Jaynes–Cummings–Hubbard model on the three-leg ladder at filling 2

Each site of the infinite three-leg ladder (A sites on the middle leg, B sites on the outer two) holds any number of photons a, and one two-level atom with lowering operator σ, so that n = a†a + σ†σ counts excitations. An A site (1/3 of all) has 2 middle bonds and 2 rung bonds, and a B site has 2 outer bonds and 1 rung bond.
H = −Σ_middle K_ij − ½ Σ_outer K_ij − ½ Σ_rung K_ij + Σ u_i, with K_ij = a_i†a_j + h.c. and u = −100(a†σ + σ†a).
Bound e, the lowest energy per site at mean density ⟨n⟩ = 2.

Bounds and percentage ranges are rounded outwards (lower ends down, upper ends up). Gaps and other percentages come from the printed numbers.

Anderson's bound writes H as a sum of overlapping cluster Hamiltonians h, each at least its lowest level. A chemical potential handles the density: replacing u by v = u + 37n shifts e by 74. Each h conserves N = Σ n, so small N can be diagonalized (levels at or near the minimum are rounded down, to certified floors). For the tail of large N, h is bounded by a sum of one-site floors, since ±K_ij ≤ n_i + n_j, and a tangent to the lower polariton, −100√n, gives u ≥ −103 − (2500/103)n.
A middle bond has h = −K₁₂ + (1/3)(v₁ + v₂). For N = 0…6 the lowest levels are 0, −21.504, −42.075, −44.984, −46.4891, −46.328, −45.121. For whole n the floor is (334/103)n − 103/3 ≥ 3.2n − 103/3 on each end, so h ≥ 3.2N − 206/3, which is at least −46.2667 from N = 7 on.
An outer bond has h = −½K₁₂ + (1/3)(v₁ + v₂). For N = 0…6 the lowest levels are 0, −21.251, −42.019, −44.216, −45.4377, −44.649, −42.934. For whole n the floor is (771/206)n − 103/3 ≥ 3.6n − 103/3 on each end, so h ≥ 3.6N − 206/3, which is at least −43.4667 from N = 7 on.
A rung bond, from A to B, has h = −½K₁₂ + (1/6)v₁ + (1/3)v₂. For N = 0…7 the lowest levels are 0, −21.007, −31.529, −33.444, −34.3152, −33.986, −32.994, −31.502, and none is below −29.616 from there to N = 10. For whole n the floor is (167/103)n − 103/6 ≥ 1.6n − 103/6 on A and (771/206)n − 103/3 ≥ 1.6n − 103/3 on B, so h ≥ 1.6N − 51.5, which is at least −33.9 from N = 11 on.
So e ≥ −74 + 1/3 × (−46.4891) + 2/3 × (−45.4377) + 2/3 × (−34.3152) ≥ −142.665.

Trial states bound e from above. The best Gutzwiller product of one-site states that was found has probabilities P(0), P(1), … ≈ <0.001, 0.091, 0.843, 0.065, 0.001, <0.001, … with |⟨a⟩| = 0.72 and |⟨σ⟩| = 0.26 on B, and <0.001, 0.145, 0.675, 0.169, 0.011, <0.001, … with |⟨a⟩| = 1.00 and |⟨σ⟩| = 0.35 on A. From its unrounded amplitudes, on-site energy −140.3478 and hopping −1.4827 give e ≤ −141.830. Products of clusters of 2 sites, holding 1/2 of the middle bonds and 1/2 of the outer bonds, give −141.880. Matrix-product states of bond dimension 2, 4, 8 and 12 give −141.916, −141.941, −141.942 and −141.959.

In the table, a cluster's bonds first have equal weights within a class, each with its share of its ends. Then each u, n and bond gets its own weight. The chemical potential is optimized for every entry. Sectors up to the listed N are certified one by one, on symmetric states, which hold the lowest level by Perron–Frobenius. An asterisk means that the tail's floor is reached, so a higher N could do better. Gaps from the reweighted bounds to −141.959 are relative to T = 1.50, the size of the hopping energy in the matrix-product state.
clusters | sites | N ≤ | states in the largest sector | e ≥ (equal) | e ≥ (reweighted) | gap | seconds
bonds | 2, 2, 2 | 18 | 72 | −142.665 | −142.637* | 45% | 0.5
pairs of adjacent bonds of one class | 3, 3, 3 | 27 | 1486 | −142.437 | −142.401 | 29% | 7
4-rings | 4 | 22 | 14278 | −142.306 | −142.306 | 23% | 3

At the optimum the 4-site cluster has N = 8. Thus −142.306 ≤ e ≤ −141.959, and the Gutzwiller bound is too high by 8.6% to 32% of T.

With the hopping scaled by s, using reweighted bonds:
s | e ≥ | Gutzwiller e ≤
1/4 | −141.515 (limited by the tail) | −141.421
1/2 | −141.774 (limited by the tail) | −141.421
3/4 | −142.160 (limited by the tail) | −141.528
5/4 | −143.168 (limited by the tail) | −142.249
3/2 | −143.742 | −142.741
2 | −144.968 | −143.854
As e is concave in s, the true hopping energy at s = 1 is at least (−144.968 + 141.959)/1 = −3.009 and at most (−141.959 + 141.515)/0.75 = −0.592.